Lower bounds from spin-reflection positivity for a C₁₀H₁₀ non-Kekulé diradical with one hexagon in the extended Hubbard model

The molecule is C₁₀H₁₀, with the SMILES [CH2]C([CH2])=Cc1ccccc1. Its 10 carbons, numbered in that order, have one π orbital each, and the 10 bonds are 1–2–3, 4–5–…–10, 2–4 and 5–10. The Hamiltonian is H = −t Σ hᵢⱼ + U Σ nᵢ↑nᵢ↓ + V Σ (nᵢ − 1)(nⱼ − 1), where hᵢⱼ = Σσ (c†ᵢσ cⱼσ + h.c.) hops along a bond. Here t = 1, U = 4 and V = 1 on the bonds, so energies are in units of t.

E(M) is the lowest energy of this finite lattice model with 10 π electrons and Sᶻ = M, that is, with total spin at least M. We certify these energies and the spin gap.

Bounds are rounded outwards (lower ones down, upper ones up), unless marked ≈. Differences and percentages come from the printed numbers, and errors marked < are rounded up.

Atoms 1, 3, 4, 6, 8 and 10 form one sublattice, against four in the other, and we start from half the difference, M = 1. Exchange particles and holes for the down spins, with a sign on one sublattice. A state becomes a 210×210 matrix W, indexed by the occupations a of six up electrons and b of six down holes. H acts as L(W) = TW + WT + D∘W, where T is the spinless hopping, ∘ multiplies entries, and D(a, b) = ½Σᵢⱼ Vᵢⱼ(aᵢ − bᵢ)(aⱼ − bⱼ) with Vᵢᵢ = 4. Moving one electron from atom 1 to 2 costs D = 4 − 1 = 3. The matrix V has no eigenvalue below 1.82, so the cross term −a·Vb is minus a Gram matrix.

Replacing a Hermitian W by |W| can't raise that term and changes no other, so some lowest state has W₀ ⪰ 0 (Lieb). If W ≻ 0 and L(W) ⪰ eW, then E(1) tr(W₀W) = tr(W₀L(W)) ≥ e tr(W₀W). This matrix form of Barta's bound needs only 210×210 factorizations for 44,100 amplitudes. The Hückel levels are ±2.175, ±1.732, ±1.126, ±1 and 0 (twice). W = 1 has L(W) = 2T, so the lowest six give e ≈ 2×(−6.033) = −12.066. The best determinant found gives −5.74745 and a converged Lanczos vector −6.61117. Errors below are measured from the latter, as shares of the correlation energy between the two, 0.86372.

The matrix exp(−βT) is a projected spin-density-wave state, and multiplying its entries by exp(−gD), a Jastrow factor, keeps it positive. With tr W² = 1 and δ = 10⁻⁷ added to the diagonal, the largest e and the Rayleigh quotient bracket E(1) (a dash is below −100):

β | g = 0 | g = 0.05 | g = 0.1 | g = 0.2 | g = 0.3
0.3 | [−8.5, −4.5] | [−8.8, −4.1] | [−9.1, −3.7] | [−9.7, −2.9] | [−10.2, −2.3]
0.5 | [−9.7, −5.5] | [−7.7, −5.3] | [−8.0, −5.1] | [−8.7, −4.3] | [−9.3, −3.5]
0.7 | [−32, −5.80] | [−11.6, −5.88] | [−7.38, −5.79] | [−8.0, −5.2] | [−8.7, −4.3]
1.5 | [–, −5.3] | [−46, −5.88] | [−18, −6.24] | [−8.3, −6.36] | [−8.2, −5.86]
3 | [–, −4.9] | [−62, −5.63] | [−28, −6.10] | [−16.0, −6.47] | [−11.8, −6.19]
10 | [–, −4.8] | [−94, −5.5] | [−99, −6.05] | [–, −6.45] | [–, −6.19]

The best lower bound here, at β = 0.7 and g = 0.1, errs by 89%, and the best upper bound, at β = 3 and g = 0.2, by 16%. The latter state's own lower bound is worse than that of W = 1. Lanczos vectors grown from W = 1 needn't be positive, so δ is tuned for their lower bounds.

steps | least eigenvalue of W | δ | E(1) ≥ | error | E(1) ≤ | error
4 | −0.03 | 0.1 | −8.36 | 202% | −5.512 | 127%
8 | −0.02 | 0.1 | −8.24 | 189% | −6.425 | 22%
12 | −0.01 | 0.1 | −9.28 | 309% | −6.599 | 1.4%
16 | −7×10⁻⁴ | 0.003 | −8.86 | 260% | −6.61046 | 0.082%
24 | −8×10⁻⁵ | 0.001 | −8.12 | 175% | −6.61117 | <0.002%
32 | 2×10⁻⁷ | 10⁻⁵ | −6.6151 | 0.46% | −6.61117 | <0.002%

After 76 Lanczos steps, W's eigenvalues begin 0.867, 0.241, 0.168, 0.157 and 0.152, and one of the 210 is below 10⁻⁷. With δ = 10⁻⁹ it proves −6.61119 ≤ E(1) ≤ −6.61117, in 0.4 s. Other sectors go the same way.

M | size of W | free electrons | E(M) ≥ | E(M) ≤ | E(M) − E(M − 1)
0 | 252 | −12.066 | −6.6112 | −6.6111 | –
1 | 210 | −12.066 | −6.6112 | −6.6111 | [−0.0001, 0.0001]
2 | 120 | −10.066 | −5.5628 | −5.5627 | [1.0483, 1.0485]
3 | 45 | −7.814 | −4.0615 | −4.0614 | [1.5012, 1.5014]
4 | 10 | −4.350 | −2.2050 | −2.2049 | [1.8564, 1.8566]
5 | 1 | 0.000 | 0.0000 | 0.0000 | [2.2049, 2.2050]

So E(1) belongs to a triplet, no state lies more than 0.0001 below it, and the lowest state of higher spin is 1.0483 to 1.0485 above it, against 2.000 for free electrons.